Torsional levels of 1,1-dibromo-2-fluoroethane

Let φ be the H–C–C–F dihedral angle of 1,1-dibromo-2-fluoroethane (SMILES FCC(Br)Br). In cm⁻¹, on 2π-periodic functions,

H = −(d/dφ)F(d/dφ) + V, F = 0.852 − 0.01 cos φ − 0.172 cos 2φ + 0.024 cos 3φ,
V = 1235 − 451 cos φ − 125 cos 2φ + 1058 cos 3φ − 11 cos 4φ − 8 cos 5φ.

V was fitted to MP2/def2-TZVP energies along a relaxed scan (rms error 10 cm⁻¹), and F to the inverse reduced moment of inertia; the rounded numbers define H. Let E₀ < E₁ < … be the levels whose states are even in φ. Bound the ground level E₀ and the spacings above it, and find what they prove about the shape of 1,1-dibromo-2-fluoroethane. All claims are about this model, not about experiment.

Bounds, including derived ones, the tabulated min U and any figure marked "at least" or "at most", are rounded outwards (lower ones down, upper ones up). Percentages come from the printed numbers.

Between 0° and 180°, V peaks at 0° (1698.0) and 121° (2592.0). The well at 57° has V = 0.445 and V″ = 9361.01, so its harmonic quantum is √(2·0.891519·9361.01) = 129.194 and its harmonic ground level 65.042. The well at 180° has V = 500.000 and V″ = 9547.00, so its harmonic quantum is √(2·0.666000·9547.00) = 112.768 and its harmonic ground level 556.384.

For any S(φ), Barta's inequality with exp S gives E₀ ≥ min U, where U = V − (FS′)′ − FS′². A cosine series S makes U a polynomial in cos φ, whose minimum is checked by Sturm's theorem.

S = 31 cos φ − 14 cos 2φ gives U ≈ 435.6 + 334.9 cos φ + 362.4 cos 2φ + 210.9 cos 3φ + 307.5 cos 4φ + 68.8 cos 5φ − 44.1 cos 6φ + 4.7 cos 7φ, with the minima 35.1 at 56° and 38.3 at 126°.

S = −7.938 cos φ + 6.454 cos 2φ − 9.64 cos 3φ gives a U with the minima 63.10 at 53°, 63.09 at 63° and 64.62 at 153°.

S = 26.1308 cos φ − 14.943 cos 2φ − 1.064 cos 3φ − 2.1728 cos 4φ gives a U with the minima 63.582 at 52°, 63.581 at 62° and 63.613 at 152°.

cosines in S | best min U found | distance to the upper bound 64.475884, relative to the zero-point energy 64.0 | time
1 | 0.4 | 100% | 60 ms
2 | 35.1 | 46% | 100 ms
3 | 63.0 | 2.3% | 100 ms
4 | 63.58 | 1.4% | 200 ms
6 | 64.428 | 0.075% | 300 ms
8 | 64.4686 | 0.011% | 600 ms
12 | 64.47570 | 0.00029% | 1.2 s

Excited levels need another argument. Keep cos mφ for m ≤ M. Within the omitted waves H ≥ 0.666m², and only the first 5 of them couple back, so a finite matrix bounds every level from below. That floor passes E₄ only from m ≈ √(556.3/0.666) = 28.9. The upper ends are Ritz values, and the results after this table use M = 56. Rows that would repeat the one above are left out.

M | E₀ | E₄ | time
8 | [−274, 136] | [112, 1274] | 7 ms
16 | [−132, 68] | [258, 623] | 10 ms
24 | [63.64, 64.54] | [281, 557] | 20 ms
32 | [64.47559, 64.47598] | [439, 557] | 30 ms
40 | [64.475883, 64.475884] | [556.339086, 556.339099] | 40 ms
48 | [64.475883, 64.475884] | [556.339096, 556.339097] | 50 ms

In this table Barta's bound with 4 cosines is passed at M = 24. The lowest harmonic level, 65.042, is too high by at least 0.56.

With E₁ in [191.3562, 191.3563], the spacing E₁ − E₀ is 126.88 to 126.89. The same truncation works in the other sector, where the bounds are subtracted before rounding. Among sin mφ, the lowest level is at most 7×10⁻⁹ above E₀. E₀ is about 1633.5 below the lowest peak, at 0°.

Which levels belong to the well at 180°? A Ritz vector's residual, over the certified distance to the neighbouring levels, bounds the error in any probability (Davis–Kahan), here by 4×10⁻⁵. The weights from 121° to 180°, with its symmetric images, are:

level | energy | weight
E₀ | [64.475883, 64.475884] | ≤ 0.001
E₁ | [191.3562, 191.3563] | ≤ 0.001
E₂ | [315.8729, 315.8730] | ≤ 0.001
E₃ | [437.9626, 437.9627] | ≤ 0.001
E₄ | [556.339096, 556.339097] | ≥ 0.999

So E₄ is the first of these levels to lie mostly in that range, and it is below the well's rim, 2592.0. That conformer of 1,1-dibromo-2-fluoroethane is 491.86 to 491.87 cm⁻¹ above the ground level. Against the well at 57°, the minima alone would say 499.56, and the harmonic levels 491.34.

Gaps and ratios use the printed bounds unless stated. Intermediate decimals and uncertified values are each rounded from full precision, but the harmonic levels and the differences between wells use the printed ones.